LiHe⁴⁺ at a bond length of 1.5, lowest π state: a lower bound from the local energy of a combination of Slater functions

An electron moves around these fixed nuclei, with positions (x, y, z) in bohr:
  1: charge 3 at (0, 0, −0.34)
  2: charge 2 at (0, 0, 1.16)
E is the lowest level that is odd in x. In atomic units, without the constant repulsion between the nuclei, H = −∇²/2 + V, where V is the sum over the nuclei of −(charge)/(distance from the nucleus). The lowest such state is χ = x times a positive function, as it has no nodes beyond those that its symmetry forces. Since ∇²χ = 0, ∇²(χf) = χΔf, where Δf = ∇²f + 2∇χ·∇f/χ.
A variational calculation with many Gaussians gives E ≈ −2.2850 (computed). The task is to prove a lower bound without a basis set.

Terms that are alike share a coefficient, and are written as sums:
  Σ is over all the nuclei
  Σ_A is over nucleus 1
  Σ_B is over nucleus 2
  Σ_K is over the pair (1, 2), 1.5 apart
Inside a sum, a is the electron's distance from the first nucleus and b from the second. So |∇a| = 1 and Δa = 4/a, and c = ∇a·∇b is the cosine of the angle between the directions to the two nuclei. Also r² = x² + y² + z².

For a positive function P, which may have cusps but no kink across a surface, the local energy of φ = χP is
  W = Hφ/φ = V − ΔP/(2P).
For any state ψ of this symmetry, integration by parts gives ⟨ψ|H − W|ψ⟩ = ∫|∇ψ − ψ∇φ/φ|²/2 ≥ 0, so E ≥ inf W (Barta's inequality). If P is a linear combination of fixed functions, W ≥ a given bound is one linear constraint on the coefficients for each point, so the best bound comes from linear programs, and needs no integrals. Only a few constraints are active. Adding a multiple of f to P changes W at the rate ((V − W)f − Δf/2)/P. The sum of these rates, weighted by the active constraints' Lagrange multipliers, is the rate at which the best bound starts to change, so it gives the coefficient's sign. The exception is an f that outgrows P far away, as a negative coefficient would then make P negative. Limits are for ε → 0⁺. Where W diverges, the constraint is that its leading coefficient is not negative, and the rates are those of that coefficient. The rates use the printed coefficients. Multipliers and optimized values are only computed. The multipliers add up to 1, apart from those where W diverges, and negligible ones are left out. “Proved” means that P > 0 and W ≥ the bound were verified for all configurations by interval arithmetic on boxes, with 1/r as a coordinate far away, and with each pole bounded through its coefficient. Proved bounds are rounded down, and the gaps and their percentages come from the bounds and E as printed.

Far away, W tends to −k²/2 if P falls off as exp(−kr), so the bound can only approach E if k ≤ √(−2E) ≈ 2.14. Start with equal orbitals on all the nuclei, P = Σ(exp(−2a)). At a nucleus, W has a pole with coefficient 4/P minus the charge. For one nucleus of each kind:
  nucleus 1: P ≈ 1.050, coefficient 0.810
  nucleus 2: P ≈ 1.050, coefficient 1.810
No pole is negative, and E ≥ −3.41 is proved, which leaves a gap of 1.1 to the computed E. W is lowest at (0, 0, 0.3), 0.64 from nucleus 1, which is constraint (1).

Each new term comes from a scan of simple ones, with exponents and constants sized from the variational calculation. Every candidate in turn is added, with all the coefficients roughly optimized, and is set aside if that fails or makes them very large. One of the rest is picked by how close its bound comes to the computed E, with a penalty for a long formula. The other candidates shown are sampled afterwards, favouring those that gain, but leaving out any that beat it or nearly tie. Pairs of the candidates shown are tried too, though some may be skipped. A pair is kept only if it looks clearly better than those tried that include the term picked and have no tiny coefficient. The search also tries dropping a term that it added earlier. These tries are reported only when they are adopted.

Round 1. About 50 candidates are tried for a term βf, including these:
  f = Σ_K(exp(−2a − b)), Δf = Σ_K((−8/a − 4/b + 5 + 4c) exp(−2a − b)).
  f = Σ_K((b − a) exp(−2b)), Δf = Σ_K((−4/a + 4/b − 12 + 8a/b − 4a + 4b + 4c) exp(−2b)).
  f = Σ_K((a² − b²) exp(−3a)), Δf = Σ_K((−24a + 12b²/a + 9a² − 9b² + 12bc) exp(−3a)).
  f = Σ_K(exp(−a − b)), Δf = Σ_K((−4/a − 4/b + 2 + 2c) exp(−a − b)).
  f = r² exp(−2√(1 + r²)), Δf = (10 + 4r⁴/(1 + r²) + 2r⁴/((1 + r²)√(1 + r²)) − 18r²/√(1 + r²)) exp(−2√(1 + r²)). It outgrows P far away, so β ≥ 0.
  f = Σ_K(exp(−1.6a − 0.4b)), Δf = Σ_K((−6.4/a − 1.6/b + 0.16(17 + 8c)) exp(−1.6a − 0.4b)).
One more from the sample is left out, because its weighted sum of rates is unreliable.
With all the coefficients optimized again:
  f | rate at (1) | best β | bound
  Σ_K(exp(−2a − b)) | 1.1 | 1.9 | −2.71
  Σ_K((b − a) exp(−2b)) | 1.8 | 0.38 | −2.74
  Σ_K((a² − b²) exp(−3a)) | 2.8 | 0.12 | −3.11
  Σ_K(exp(−a − b)) | 0.89 | 2.5 | −2.56
  r² exp(−2√(1 + r²)) | −1.2 | no gain (meaning under about 1% of what is left to gain)
  Σ_K(exp(−1.6a − 0.4b)) | 0.88 | 4.4 | −2.61
Keep Σ_K(exp(−a − b)), so that P = Σ(exp(−2a)) + β Σ_K(exp(−a − b)).
With β = 2.5, E ≥ −2.57 is proved, which leaves a gap of 0.29.
At the optimum, the active constraint is:
  (1) (0.4, 0, 0), 0.52 from nucleus 1: multiplier 1

Round 2. About 50 candidates are tried for a term γf, including these:
  f = Σ_K((b − a) exp(−2b)).
  f = Σ_K(exp(−0.4a − 1.6b)), Δf = Σ_K((−1.6/a − 6.4/b + 0.16(17 + 8c)) exp(−0.4a − 1.6b)).
  f = Σ_K(exp(−2a)/(3 + b)), Δf = Σ_K((−8/(a(3 + b)) + 4/(3 + b) − 4/(b(3 + b)²) + 4c/(3 + b)² + 2/(3 + b)³) exp(−2a)).
  f = Σ_K(exp(−1.6a − 0.4b)).
  f = r² exp(−2√(1 + r²)). It outgrows P far away, so γ ≥ 0.
With all the coefficients optimized again:
  f | rate at (1) | best γ | bound
  Σ_K((b − a) exp(−2b)) | 0.24 | 0.38 | −2.483
  Σ_K(exp(−0.4a − 1.6b)) | −0.23 | −1.9 | −2.338
  Σ_K(exp(−2a)/(3 + b)) | 0.13 | 49 | −2.395
  Σ_K(exp(−1.6a − 0.4b)) | 0.25 | 4.5 | −2.343
  r² exp(−2√(1 + r²)) | −0.60 | no gain
Keep Σ_K(exp(−0.4a − 1.6b)), so that P = Σ(exp(−2a)) + β Σ_K(exp(−a − b)) + γ Σ_K(exp(−0.4a − 1.6b)).
With γ = −1.9 and β = 4.04, E ≥ −2.339 is proved, which leaves a gap of 0.054.
At the optimum, the active constraints are:
  (1) (1, 0, −0.5), 1.0 from nucleus 1: multiplier 0.57
  (2) (1.2, 0, 0.9), 1.2 from nucleus 2: multiplier 0.43

Round 3. About 50 candidates are tried for a term δf, including these:
  f = z² exp(−3√(1 + r²)), Δf = (2 + 9r²z²/(1 + r²) + 3r²z²/((1 + r²)√(1 + r²)) − 27z²/√(1 + r²)) exp(−3√(1 + r²)).
  f = z exp(−2√(1 + r²))/(1 + r²), Δf = (−14z/((1 + r²)√(1 + r²)) − 14z/(1 + r²)² + 4r²z/(1 + r²)² + 10r²z/((1 + r²)²√(1 + r²)) + 8r²z/(1 + r²)³) exp(−2√(1 + r²)).
  f = Σ_K(exp(−2a − b)).
  f = Σ_A(exp(−2a)), Δf = Σ_A((4 − 8/a) exp(−2a)).
With all the coefficients optimized again:
  f | rates at (1), (2) | weighted sum | best δ | bound
  z² exp(−3√(1 + r²)) | 0.0026, 0.029 | 0.014 | 0.37 | −2.337
  z exp(−2√(1 + r²))/(1 + r²) | −0.078, 0.033 | −0.030 | −0.65 | −2.323
  Σ_K(exp(−2a − b)) | −0.029, −0.030 | −0.029 | −0.55 | −2.328
  Σ_A(exp(−2a)) | 0.13, −0.12 | 0.023 | 0.76 | −2.335
Keep z exp(−2√(1 + r²))/(1 + r²), so that P = Σ(exp(−2a)) + β Σ_K(exp(−a − b)) + γ Σ_K(exp(−0.4a − 1.6b)) + δz exp(−2√(1 + r²))/(1 + r²).
With δ = −0.65, γ = −1.94 and β = 4.76, E ≥ −2.324 is proved, which leaves a gap of 0.039.
At the optimum, the active constraints are:
  (1) (1.2, 0, 0.8), 1.3 from nucleus 2: multiplier 0.56
  (2) (1.2, 0, −0.4), 1.2 from nucleus 1: multiplier 0.37
  (3) (0.1, 0, −0.7), 0.37 from nucleus 1: multiplier 0.07

Round 4. So far k = 2. Try other values in P = Σ(exp(−ka)) + β Σ_K(exp(−0.5ka − 0.5kb)) + γ Σ_K(exp(−0.2ka − 0.8kb)) + δz exp(−k√(1 + r²))/(1 + r²), optimizing the coefficients for each:
  k = 1.5: −3.098
  k = 1.7: −2.743
  k = 1.8: −2.548
  k = 2: −2.323
  k = 2.1: −2.383
So k stays at 2.

Round 5. About 45 candidates are tried for a term ηf, including these:
  f = Σ_A(a³ exp(−2a)), Δf = Σ_A((18a − 20a² + 4a³) exp(−2a)). It outgrows P far away, so η ≥ 0.
  f = Σ_K((a − b) exp(−2a)), Δf = Σ_K((4/a − 4/b − 12 + 8b/a + 4a − 4b + 4c) exp(−2a)).
  f = Σ_A(a exp(−6a)), Δf = Σ_A((4/a − 36 + 36a) exp(−6a)).
  f = Σ_A(a² exp(−2a)), Δf = Σ_A((10 − 16a + 4a²) exp(−2a)). It outgrows P far away, so η ≥ 0.
  f = Σ_B(exp(−3a)), Δf = Σ_B((9 − 12/a) exp(−3a)).
With all the coefficients optimized again:
  f | rates at (1), (2), (3) | weighted sum | best η | bound
  Σ_A(a³ exp(−2a)) | −0.23, −0.66, −1.2 | −0.46 | no gain
  Σ_K((a − b) exp(−2a)) | 0.17, −0.018, −3.5 | −0.16 | −0.11 | −2.317
  Σ_A(a exp(−6a)) | −0.0030, −0.019, 0.38 | 0.018 | 0.041 | −2.322
  Σ_A(a² exp(−2a)) | −0.033, 0.0022, −1.6 | −0.13 | no gain
  Σ_B(exp(−3a)) | −0.078, −0.027, −0.032 | −0.056 | −0.16 | −2.314
Keep Σ_B(exp(−3a)), so that P = Σ(exp(−2a)) + β Σ_K(exp(−a − b)) + γ Σ_K(exp(−0.4a − 1.6b)) + δz exp(−2√(1 + r²))/(1 + r²) + η Σ_B(exp(−3a)).
With η = −0.16, δ = −0.74, γ = −1.95 and β = 4.77, E ≥ −2.316 is proved, which leaves a gap of 0.031.

In all, P = Σ(exp(−2a)) + 4.77 Σ_K(exp(−a − b)) − 1.95 Σ_K(exp(−0.4a − 1.6b)) − 0.74z exp(−2√(1 + r²))/(1 + r²) − 0.16 Σ_B(exp(−3a))
gives E ≥ −2.316. The gap is 1.4% of the binding energy, −E.